A four-state model of the π population of C5 in 3-chloroaniline, bounded by hand

3-Chloroaniline, C₆H₆ClN, is the planar ring C(NH₂)–CH–C(Cl)–CH–CH–CH, numbered 1 to 6 in that order, with N7 on C1 and Cl8 on C3. The ring atoms lie on a circle in the yz plane, with z pointing from its centre to C1 and numbers increasing from +z towards +y, and outside bonds are radial (120° angles within substituents). It has C1–C2 = 1.41, C2–C3 = 1.39, C3–C4 = 1.40, C4–C5 = 1.40, C5–C6 = 1.39, C6–C1 = 1.41, C1–N7 = 1.38, C3–Cl8 = 1.75, N–H = 1.01 and C–H = 1.09 Å. Take the Coulomb Hamiltonian Ĥ of 10 π electrons (56 more are frozen) in 8 orbitals: π₁² π₂² π₃² π₄² π₅² of Hartree–Fock (RHF) in cc-pVDZ, and the 3 virtual π combinations closest to the STO-3G space. A is the π population of C5, the number of electrons in its atomic orbital. Atomic orbitals are the valence STO-3G functions, projected on the active orbitals and Löwdin-orthogonalized.

Keep only the RHF determinant Φ and the normalized parts π₄ π₅ → π₆ π₇ of ĤΦ, π₄ → π₆ of AΦ and π₄² → π₆² of ĤΦ. In that order, rounding defines a finite model. With rows separated by semicolons, the energy above Φ's, in 0.01 Eh, is
H = [0, 8, 0, 7; 8, 74, 2, 1; 0, 2, 40, 1; 7, 1, 1, 68],
and A = 0.9469 + 0.01B, with
B = [0, 0, 28, 0; 0, 14, −6, 0; 28, −6, 1, 28; 0, 0, 28, 1].
Enclose ⟨B⟩ in the lowest eigenvector ψ of H, whose eigenvalue is E₀. Bounds are rounded outwards.

The bounds on s² and 2sΔ, and the second proof's energy U, are rounded up before they are used. Widths and the percentage come from the printed numbers.

Without its first row and column, H has Gershgorin discs that start at 74 − 2 − 1 = 71, 40 − 2 − 1 = 37 and 68 − 1 − 1 = 66. By interlacing, its second eigenvalue is at least β = 37. The discs of B give −61 ≤ B ≤ 63. A trial vector with mean energy U and variance σ² is within an angle of ψ whose sine s obeys s² ≤ σ²/(σ² + (β − U)²). If B has mean b and variance Δ² in it, splitting ψ along and across it gives b − 2sΔ − s²(b + 61) ≤ ⟨B⟩ ≤ b + 2sΔ + s²(63 − b).

Φ itself has U = b = 0, σ² = 8² + 7² = 113 and Δ² = 28² = 784. So s² ≤ 113/(113 + 37²) ≈ 0.0763, 2sΔ ≤ 15.5, and ⟨B⟩ lies in [−21, 21].

First-order perturbation theory gives (1, −8/74, 0/40, −7/68), and 20 times that rounds to v = (20, −2, 0, −2). Then v·v = 408, Hv = (−30, 10, −6, 2) and Bv = (0, −28, 516, −2), so U = −624/408 ≈ −1.529412, σ² = 1040/408 − U² ≈ 0.20992, b = 60/408 ≈ 0.147 and Δ² = 267044/408 − b² ≈ 654.5. So s² ≤ 0.20992/(0.20992 + 38.529²) ≈ 0.000142, 2sΔ ≤ 0.610, and ⟨B⟩ lies in [−0.5, 0.8].

Correcting each entry but the first by its residual over H_ii − U gives (20, −2 − 6.9/75.5, 6/41.5, −2 + 1.1/69.5), and 5 times that rounds to v = (100, −10, 1, −10). Then v·v = 10201, Hv = (−150, 52, 10, 11) and Bv = (28, −146, 2581, 18), so U = −15620/10201 ≈ −1.531222, σ² = 25425/10201 − U² ≈ 0.14776, b = 6661/10201 ≈ 0.653 and Δ² = 6683985/10201 − b² ≈ 654.8. So s² ≤ 0.14776/(0.14776 + 38.531²) ≈ 9.96×10⁻⁵, 2sΔ ≤ 0.511, and ⟨B⟩ lies in [0.1, 1.2].

A second proof needs no gap. If H + λB − L is positive, its mean in ψ gives λ⟨B⟩ ≥ L − E₀ ≥ L − U, with U = −1.5312 from the last v. Each L is just under the lowest eigenvalue of H + λB, found numerically, at the best of 12 round λ of each sign. For λ = 0.01 and L = −1.5296 that matrix is [1.5296, 8, 0.28, 7; 8, 75.6696, 1.94, 1; 0.28, 1.94, 41.5396, 1.28; 7, 1, 1.28, 69.5396]. Eliminating from the last row up, exactly but shown rounded, leaves [0.82497, 7.89934, 0.15115; 7.89934, 75.65522, 1.92159; 0.15115, 1.92159, 41.51604], then [0.82442, 7.89234; 7.89234, 75.56628], and finally 0.82442 − 7.89234²/75.56628 ≈ 0.0001. All pivots are positive, so ⟨B⟩ ≥ (−1.5296 + 1.5312)/0.01 = 0.16.

For λ = −0.01 and L = −1.5403 that matrix is [1.5403, 8, −0.28, 7; 8, 75.4003, 2.06, 1; −0.28, 2.06, 41.5303, 0.72; 7, 1, 0.72, 69.5303]. Eliminating from the last row up, exactly but shown rounded, leaves [0.83557, 7.89932, −0.35249; 7.89932, 75.38592, 2.04964; −0.35249, 2.04964, 41.52284], then [0.83258, 7.91672; 7.91672, 75.28474], and finally 0.83258 − 7.91672²/75.28474 ≈ 8×10⁻⁵. All pivots are positive, so ⟨B⟩ ≤ (−1.5403 + 1.5312)/(−0.01) = 0.91.

The second proof's interval is about as wide as the overlap of the first's intervals. Together they put ⟨B⟩ in [0.16, 0.8], and this model's ⟨A⟩ in [0.9485, 0.9549]. Diagonalization (uncertified) gives E₀ = −1.5333, a second eigenvalue of 39.9 against β = 37, and ⟨B⟩ = 0.537, of whose size the width is 119%. With all ¹A′ states of these orbitals, ⟨A⟩ would be 0.969; the bounds cover neither the truncation nor the rounding.